Casimir inequalities for a spin-1 Heisenberg strip with three sites and three squares per cell

Each cell n ∈ ℤ has spins aₙ, bₙ and cₙ of length 1 (ħ = 1), and

H = Σₙ [aₙ·bₙ + aₙ·cₙ + cₙ·aₙ₊₁ + aₙ·bₙ₊₁ + bₙ·aₙ₊₁].

Bound the ground-state energy per cell, e, in exact rationals by adding angular momenta.

Bounds are rounded outwards (lower ones down, upper ones up), but a fraction's decimal after ≈ is rounded to the nearest. The gap and percentages come from the printed bounds, and the one after “at most” is rounded up.

Averaged over n, let x = ⟨aₙ·bₙ⟩, y = ⟨aₙ·cₙ + cₙ·aₙ₊₁⟩/2 and z = ⟨aₙ·bₙ₊₁ + bₙ·aₙ₊₁⟩/2, so that e = x + 2y + 2z. A block here is two groups of spins, with one coupling inside each and one between them. The pairs in a group of total length A add up to [A(A + 1) − Σs(s + 1)]/2, and groups of lengths A ≥ B have a scalar product in [−B(A + 1), AB]. A block's lowest level, averaged over its images under the lattice's symmetries, is a linear inequality on the means, and a linear program combines these.

Single bonds give x ≥ −2, y ≥ −2 and z ≥ −2, so e ≥ −2 − 4 − 4 = −10.

Blocks of three spins:
- a₁·(b₁ + c₁) ≥ −1×(2 + 1), so x + y ≥ −3 (the last optimum had −4).
- c₁·(a₁ + a₂) ≥ −1×(2 + 1), so y ≥ −3/2 (was −2).
- b₂·(a₁ + a₃) ≥ −1×(2 + 1), so z ≥ −3/2 (was −2).
Then e = (x + y) + y + 2z ≥ −3 − 3/2 − 3 = −15/2 = −7.5. An optimal point is x = −3/2, y = −3/2, z = −3/2.

Blocks of four spins:
- a₂·(c₁ + b₂ + c₂) ≥ −1×(3 + 1), so x + 2y ≥ −4 (was −9/2).
- b₂·(a₁ + a₂ + a₃) ≥ −1×(3 + 1), so x + 2z ≥ −4 (was −9/2).
- a₂·(b₁ + c₁ + c₂) ≥ −1×(3 + 1), so 2y + z ≥ −4 (was −9/2).
Then e = (1/3)(x + 2y) + (2/3)(x + 2z) + (2/3)(2y + z) ≥ −4/3 − 8/3 − 8/3 = −20/3 ≈ −6.6667. An optimal point is x = −4/3, y = −4/3, z = −4/3.

Blocks of five spins:
- a₂·(b₁ + c₁ + b₂ + c₂) ≥ −1×(4 + 1), so x + 2y + z ≥ −5 (was −16/3).
- a₂·(b₁ + c₁ + b₂ + b₃) ≥ −1×(4 + 1), so x + y + 2z ≥ −5 (was −16/3).
- a₂·(b₁ + c₁ + c₂ + b₃) ≥ −1×(4 + 1), so y + z ≥ −5/2 (was −8/3).
Then e = (1/2)(x + 2y + z) + (1/2)(x + y + 2z) + (1/2)(y + z) ≥ −5/2 − 5/2 − 5/4 = −25/4 = −6.25. An optimal point is x = −5/4, y = −5/4, z = −5/4.

Blocks of six spins:
- a₂·(b₁ + c₁ + b₂ + c₂ + b₃) ≥ −1×(5 + 1), so x + 2y + 2z ≥ −6 (was −25/4).
Then e = (x + 2y + 2z) ≥ −6. An optimal point is x = −2, y = −1, z = −1.

All two-group blocks of up to six among nine consecutive spins (ordered a₁, b₁, c₁, a₂, …), with 16 unknowns, stay at −6.

From above, take products of blocks in which two groups at full length are coupled to their least total spin. The projection theorem gives the moments, and a bond between blocks has their product. Periods of 1, 2 and 3 cells were searched.
- Single spins, repeated every cell: point a₁ up and b₁, c₁ down. Then x = −1, y = −1 and z = −1, so e ≤ −5.
- Pairs: nothing lower was found.
- Up to five spins, repeated every two cells: couple b₁ + c₁ + b₂ + c₂ (spin 4) with a₂ to total spin 3, pointing down, so that, for example, ⟨b₁·a₂⟩ = −5/4, ⟨bᶻ₁⟩ = −15/16 and ⟨aᶻ₂⟩ = 3/4; point a₁ up. Then x = (−15/16 − 5/4)/2 = −35/32, y = (−2×5/4 − 2×15/16)/4 = −35/32 and z = (−5/4 − 2×15/16 − 45/64)/4 = −245/256, so e ≤ −665/128 ≈ −5.1953.

Numerically, weighted clusters of 8 spins certify e ≥ −5.996 (0.2 s for the best cluster tried), and a matrix-product state of bond dimension 32 certifies e ≤ −5.868 (2 s). The gap between the rational bounds −6 and −665/128 is 0.805, about 14% of |e| ≈ 5.868. By the numerical bounds, the rational lower bound's own error is at most 17% of that gap.

The matrix-product state has x = −1.180, y = −1.205 and z = −1.139 (uncertified).

With coupling J on the z bonds, e = x + 2y + 2Jz. The inequalities above give:

J | optimal x, y, z | e ≥
0 to 1 | −2, −1, −1 | −4 − 2J
1 to 4 | −1, −1, −3/2 | −3 − 3J